Flux 0 or π in the Hubbard model on a chain with triangles, pentagons and four sites per cell

Spin-½ electrons move on an infinite one-dimensional lattice with sites A, B, C and D in each cell. Each cell's bonds, with the far end's cell offset in brackets, are of four types:
  α: A–C, B–C
  β: C–D, C–D(1)
  γ: B–A(1)
  δ: D–D(1)
Coordination numbers are 2 for A and B, and 4 for C and D.

  H = −Σ_bonds t T_ij + Σ_sites U d_i,

with T_ij = Σ_σ (c†_iσ c_jσ + h.c.), n_i = n_i↑ + n_i↓ and d_i = n_i↑ n_i↓. Here t = 1 and U = 3. In a second model t has the opposite sign on D–D(1), in every cell. Which has the lower ground-state energy per site e, at n = 1/4, 1/2, 1, 5/4 and 3/2 electrons per site?

Bounds are rounded outwards (lower ones down, upper ones up). Gaps come from the printed numbers.

Only the product of signs around a ring matters. The mean diagonal element of the k-th power of the matrix −t_ij sums closed walks of k steps. For k = 2 to 5 it is 3, −1.5, 17 and −25 in the first model, and 3, 1.5, 17 and 20 in the second, so rings of three sites tell them apart.

Lower bounds come from Anderson's argument. In a symmetry-averaged state equivalent terms have equal means, so one cell of H − μ Σ n_i has the same mean as any cluster operator h with the same total coefficient for each type of term. That mean is at least the lowest level of h over all particle numbers, or the sum of these if several clusters share h. The equivalent sites are A ~ B. In the second model the symmetries may change signs of c, so within a type a hopping on a reversed bond counts with a minus sign. The coefficients are optimized on the sites A0 C0 D0 D1 (I) and B0 C0 A1 D1 (II), and then on B0 C0 D0 A1 C1 D1 D2, there with T_ij and S_i·S_j allowed on further pairs (S_i the spin at i), in 0.9 s a point. Sites are named by position, so B1 is site B of cell 1. Upper bounds are from matrix-product states of bond dimension up to 56. The gap between the two is given relative to the energy that the upper bound gains over uncorrelated sites, filled at random so as to minimize just the on-site terms.

For the first model at n = 1, with sites numbered from 1 as listed, the coefficients on four sites, at μ = 1.61, round to
  h on I = −0.75 T_12 − 1.98(T_23 + T_24)/2 − T_34 + 1.02 d_1 + 2.55 d_2 + 3.02(d_3 + d_4)/2 − 0.12 n_1 − 1.37 n_2 − 1.62(n_3 + n_4)/2.
  h on II = −1.25 T_12 − 0.02 T_24 − T_13 + 4.75 d_1 + 0.23 d_3 + 0.45 d_2 − 0.02 d_4 − 2.93 n_1 − 0.17 n_3 − 0.24 n_2 + 0.01 n_4.
With 0, 1, 2, … electrons the lowest levels are about 0.00, −3.09, −5.64, −6.033, −6.033, −5.14, −3.65, −1.95, 0.37 on I; 0.00, −3.67, −5.35, −5.480, −5.480, −5.482, −5.445, −4.04, −1.25 on II. The proved minima give e ≥ [−6.0334 − 5.4819 + 1.61 × 4]/4 ≥ −1.269.

For the second, the coefficients on four sites, at μ = 1.39, round to
  h on I = −0.75 T_12 − 1.98(T_23 + T_24)/2 + T_34 + 1.02 d_1 + 2.55 d_2 + 3.02(d_3 + d_4)/2 − 0.9 n_1 − 1.18 n_2 − 1.4(n_3 + n_4)/2.
  h on II = −1.25 T_12 − 0.02 T_24 − T_13 + 4.75 d_1 + 0.23 d_3 + 0.45 d_2 − 0.02 d_4 − 1.82 n_1 − 0.06 n_3 − 0.21 n_2 + 0.01 n_4.
The levels are about 0.00, −2.32, −4.02, −5.51, −6.403, −6.403, −6.01, −3.46, −0.37 on I; 0.00, −2.79, −4.195, −4.232, −4.230, −4.230, −4.10, −2.42, 1.25 on II. The proved minima give e ≥ [−6.4034 − 4.2319 + 1.39 × 4]/4 ≥ −1.269.

The table's other lower bounds, including all those on 7 sites, come from separate certificates that are not shown. Unless stated otherwise, what follows uses the better lower bound in each row.
n | model | lower bound, 4 sites | lower bound, 7 sites | upper bound | uncorrelated sites | gap
1/4 | first | −0.821 | −0.783 | −0.692 | 0 | 13%
1/4 | second | −0.594 | −0.563 | −0.539 | 0 | 4.5%
1/2 | first | −1.386 | −1.076 | −0.987 | 0 | 9.0%
1/2 | second | −1.064 | −0.992 | −0.925 | 0 | 7.2%
1 | first | −1.269 | −1.072 | −0.927 | 0 | 16%
1 | second | −1.269 | −0.992 | −0.841 | 0 | 18%
5/4 | first | −0.577 | −0.422 | −0.269 | 0.750 | 15%
5/4 | second | −0.752 | −0.520 | −0.378 | 0.750 | 13%
3/2 | first | 0.436 | 0.537 | 0.613 | 1.500 | 8.6%
3/2 | second | 0.114 | 0.368 | 0.437 | 1.500 | 6.5%

The second energy minus the first lies, at
  n = 1/4: between −0.563 + 0.692 = 0.129 and −0.539 + 0.783 = 0.244, so the first model is lower.
  n = 1/2: between −0.992 + 0.987 = −0.005 and −0.925 + 1.076 = 0.151, so these bounds do not decide. The trial energies differ by 0.062.
  n = 1: between −0.992 + 0.927 = −0.065 and −0.841 + 1.072 = 0.231, so these bounds do not decide. The trial energies differ by 0.086.
  n = 5/4: between −0.520 + 0.269 = −0.251 and −0.378 + 0.422 = 0.044, so these bounds do not decide. The trial energies differ by −0.109.
  n = 3/2: between 0.368 − 0.613 = −0.245 and 0.437 − 0.537 = −0.1, so the second model is lower.
The 4-site bounds already decide n = 1/4. By continuity the two energies cross between n = 1/4 and 3/2.